The order of the low levels of OC¹²⁺ at R = 1 bohr

Two electrons move in the continuum around fixed nuclei: O and C are a distance R apart, where R = 1. In atomic units Ĥ = h₁ + h₂ + 1/r₁₂, with h = −∇²/2 − 8/r_O − 6/r_C. Energies omit the nuclear repulsion, 48/1 = 48. The point group is C∞v, of whose rotations about the z axis only multiples of 45° are used to sort the states. Levels are numbered 1¹Σ⁺, 2¹Σ⁺, … in each sector. How much of their order can be proved?

Bounds are rounded outwards (lower ones down, upper ones up). Gaps come from the printed numbers.

The states of h below −4.42 are counted by the eigenvalues above 1 of its Birman–Schwinger kernel. Expanding that in 1300 Sturmians, with a bound on the rest, shows that eigenvalue number 32 is at most 0.976, so there are only 31: 11×σ + 6×π + 3×δ + φ. Gaussian orbitals |i⟩ approximate those, and 4×σ + 2×π more allow for correlation. Bounds on their residuals prove h ≥ Σ eᵢ|i⟩⟨i| − 4.42(1 − P), where P projects on all 39. These are the main ones used below, with their radius about the centre of charge, their mean inverse distance from each kind of centre (which shows where they sit) and their e:

orbital | √⟨r²⟩ | ⟨1/r_O⟩ | ⟨1/r_C⟩ | e
1σ | 0.474 | 7.99 | 1.01 | −38.048
2σ | 0.615 | 1.05 | 5.93 | −26.149
3σ | 0.554 | 2.13 | 1.89 | −15.247
1π | 0.705 | 1.92 | 1.15 | −13.969
4σ | 0.96 | 2.10 | 0.77 | −12.409
2π | 0.88 | 1.27 | 1.58 | −10.783

Without repulsion a configuration has its bare energy, the sum of its e. A state with an electron outside P is only known to lie above −38.048 − 4.42 = −42.468, a ceiling on every bound from these orbitals. Bazley's projection restores part of the repulsion: by Cauchy–Schwarz, 1/r₁₂ is at least the operator that is (Q r₁₂ Q)⁻¹ on a set Q of configurations and 0 elsewhere, so that replacement lowers every level. Here Q holds all 1521 products, and the true Ĥ in the same space gives upper bounds (32 s). Each gap is relative to the level's distance below the one-electron ion at −38.022.

level | leading configuration (uncertified) | its bare energy | lower | upper | gap
1¹Σ⁺ | (1σ)² over 99% | −38.048 − 38.048 = −76.096 | −71.766 | −71.196 | 1.7%
1³Σ⁺ | 1σ 2σ over 99% | −38.048 − 26.149 = −64.197 | −63.160 | −63.098 | 0.25%
2¹Σ⁺ | 1σ 2σ over 99% | −38.048 − 26.149 = −64.197 | −63.148 | −63.083 | 0.26%
2³Σ⁺ | 1σ 3σ 99% | −38.048 − 15.247 = −53.295 | −51.623 | −51.552 | 0.52%
3¹Σ⁺ | 1σ 3σ 98% | −38.048 − 15.247 = −53.295 | −51.394 | −51.227 | 1.3%
1³Π | 1σ 1π 97% | −38.048 − 13.969 = −52.017 | −50.395 | −50.326 | 0.56%
1¹Π | 1σ 1π 96% | −38.048 − 13.969 = −52.017 | −50.279 | −50.161 | 0.97%
4¹Σ⁺ | (2σ)² 99% | −26.149 − 26.149 = −52.298 | −49.058 | −48.687 | 3.5%
3³Σ⁺ | 1σ 4σ 98% | −38.048 − 12.409 = −50.457 | −48.854 | −48.780 | 0.69%
5¹Σ⁺ | 1σ 4σ 96% | −38.048 − 12.409 = −50.457 | −48.667 | −48.506 | 1.5%
2³Π | 1σ 2π 97% | −38.048 − 10.783 = −48.831 | −47.667 | −47.588 | 0.83%
2¹Π | 1σ 2π 95% | −38.048 − 10.783 = −48.831 | −47.599 | −47.479 | 1.3%

The same calculation puts every other level at −47.296 or above, so exactly 5·1 + 2·2 + 3·3 + 2·6 = 30 states lie lower, counting each level's spin and spatial degeneracy. The proved order is 1¹Σ⁺ < {1³Σ⁺, 2¹Σ⁺} < 2³Σ⁺ < 3¹Σ⁺ < 1³Π < 1¹Π < {4¹Σ⁺, 3³Σ⁺} < 5¹Σ⁺ < {2³Π, 2¹Π}, with overlapping enclosures in braces. Repulsion puts 1¹Π below 4¹Σ⁺, although 1σ 1π starts 0.281 above (2σ)².

Separate Temple–Lehmann bounds with correlated Gaussians narrow 1¹Σ⁺ to [−71.214604, −71.214498], 1³Σ⁺ to [−63.1001246, −63.1000424] and 1³Π to [−50.33377, −50.33092].

Where one configuration makes up at least half of both a triplet and a singlet of the same symmetry, the best of these enclosures test Hund's rule. The means are those of the pure configuration in each spin:

configuration | levels | ⟨r₁₂⟩ | ⟨1/r₁₂⟩ | singlet − triplet | lower level
1σ 2σ | 1³Σ⁺, 2¹Σ⁺ | 1.01, 1.01 | 1.04, 1.06 | [−0.0479576, 0.0171246] | undecided
1σ 3σ | 2³Σ⁺, 3¹Σ⁺ | 0.688, 0.658 | 1.75, 2.12 | [0.158, 0.396] | triplet
1σ 1π | 1³Π, 1¹Π | 0.695, 0.664 | 1.75, 1.99 | [0.05192, 0.17277] | triplet
1σ 4σ | 3³Σ⁺, 5¹Σ⁺ | 0.708, 0.687 | 1.69, 2.04 | [0.113, 0.348] | triplet
1σ 2π | 2³Π, 2¹Π | 1.03, 1.02 | 1.20, 1.29 | [−0.011, 0.188] | undecided